Zero-point energy of singlet HSnBr with the exact kinetic energy

In singlet HSnBr, let ρ₁ and ρ₂ be the vectors from the central Sn to H and Br, in units of 1.785 and 2.553 Å, and θ the angle between them. Put uᵢ = 1/|ρᵢ|, zᵢ = 1 − uᵢ and d = cos θ + 0.06. With the commonest isotopes and the centre of mass removed, in cm⁻¹,

H = −5.25∇₁² − 0.03277∇₂² − (0.2101∇₁ + 0.1469∇₂)² + V₁ + V₂ + (5.25u₁² + 0.03277u₂²)(2900d² + 800d³) + W,
V₁ = 135000z₁² − 38000z₁³ + 20000z₁⁶,
V₂ = 248000z₂² − 552000z₂³ + 1×10⁸ z₂⁶,
W = 6100z₁z₂ + 6500z₁u₁d − 8200z₂u₁d.

The potential was fitted to B3LYP/def2-TZVPP gradients near equilibrium, except for the sixth powers, which were added to keep each Vᵢ above most of its quadratic term. The rounded numbers define H. Bound the lowest of its levels E₀ ≤ E₁ ≤ … with zero angular momentum. All claims are about this model, not about experiment.

Bounds, including any figure marked "at least", are rounded outwards (lower ones down, upper ones up), and the coefficients of inequalities in the safe direction. Gaps and percentages come from the printed bounds.

Three steps lead to a solvable operator below H. The term with the sum of gradients is the central Sn atom's kinetic energy, which is nonnegative and is dropped. By Sturm's theorem V₁ ≥ 112000z₁² and V₂ ≥ 201000z₂². And completing squares, 6100z₁z₂ ≥ −741z₁² − 12600z₂², 6500z₁u₁d ≥ −7320z₁² − 275·5.25u₁²d² and −8200z₂u₁d ≥ −11700z₂² − 275·5.25u₁²d²; the bend on the other bond is lowered by the same 550d², to match.

At zero angular momentum ψ depends only on the lengths ρᵢ and on c = cos θ, and on ρ₁ρ₂ψ each −∇ᵢ² acts as −∂²/∂ρᵢ² + uᵢ²L², with L² = −∂_c(1 − c²)∂_c. What is left therefore separates, since both bonds see the same angular operator L² + 2350d² + 800d³. Its lowest levels λ are at least 47.54 and 142.79, as found in Legendre polynomials with the potential among high degrees replaced by its minimum.

Each bond is then a Kratzer problem k(−∂²/∂ρ² + λu²) + Dz², with levels D(1 − g/n²) for g = D/k and n = v + ½ + √(g + λ + ¼), v = 0, 1, …. For Sn–H, k = 5.25 and D = 112000 − 741 − 7320 = 103939, so g ≈ 19797.9 and the lowest has n − √g ≈ 0.669721 and an energy of at least 982.42. For Sn–Br, k = 0.03277 and D = 201000 − 12600 − 11700 = 176700, so g ≈ 5392130 and the lowest has n − √g ≈ 0.510290 and an energy of at least 77.63. Adding the two bonds' energies at the same λ, for quanta (v₁, v₂, angular), gives E₀ ≥ 1060.05 from (0, 0, 0), E₁ ≥ 1212.04 from (0, 1, 0), E₂ ≥ 1363.84 from (0, 2, 0) and E₃ ≥ 1515.44 from (0, 3, 0) (100 ms).

That bound on E₀ is 173.9 under the best upper bound below, or 14% of E₀. In the best trial state below (uncertified), the central atom's kinetic energy accounts for 27.8 of it, the lowered stretching curves for 81.5 and the cross terms for 56.3; the other 8.3 is gained by relaxing the state.

Temple's inequality needs a bound on E₁ above E₀ ≈ 1233.9, and 1212.04 is below it. Call the separable operator H₀. The levels of H₀ + t(H − H₀) rise with t, so a lower bound at one t holds at all larger t, and for H. If at some t a level's Ritz value is under the known bound on the next, Lehmann's method bounds that level and all lower ones from below. Starting from the separable state (0, 2, 0), with 520 functions (30 s):

t | known | Ritz value of the level beneath, at this t | new bounds
0.56 | E₂ ≥ 1363.84 | 1355.7 | E₁ ≥ 1355.7

Now take ρ₁^160.5 exp(−160ρ₁) ρ₂^2137.7 exp(−2136ρ₂) (1 − cos θ)^28(1 + cos θ)^25 times a polynomial in ρ₁, ρ₂ and cos θ. All integrals are rational multiples of its norm (4.4 s). The Ritz energy ε is an upper bound, and with E₁ ≥ 1355.7 and the variance σ², Temple's lower bound is ε − σ²/(1355.7 − ε), provided that the denominator is positive.

degree | functions | ε | σ² | Temple's bound | gap/E₀
0 | 1 | 1237 | 2705 | 1214 | 1.9%
2 | 10 | 1234.3 | 589.9 | 1229.3 | 0.41%
4 | 35 | 1233.95 | 17.34 | 1233.80 | 0.012%
6 | 84 | 1233.940 | 1.694 | 1233.925 | 0.0012%
8 | 165 | 1233.9392 | 0.1634 | 1233.9378 | 0.00011%
10 | 286 | 1233.93917 | 0.02042 | 1233.93899 | 1.5×10⁻⁵%

So 1233.93899 ≤ E₀ ≤ 1233.93917 for singlet HSnBr. The harmonic frequencies of this H are 1691.6, 569.3 and 231.5, and half their sum, 1246.2, is too high by at least 12. The best state has ⟨z₁⟩ = 0.00971, ⟨z₂⟩ = 0.00105 and ⟨d⟩ = −0.0059, uncertified.

Gaps and ratios use the printed bounds unless stated. Intermediate decimals and uncertified values are each rounded from full precision. The final lower bound is the row of degree 10.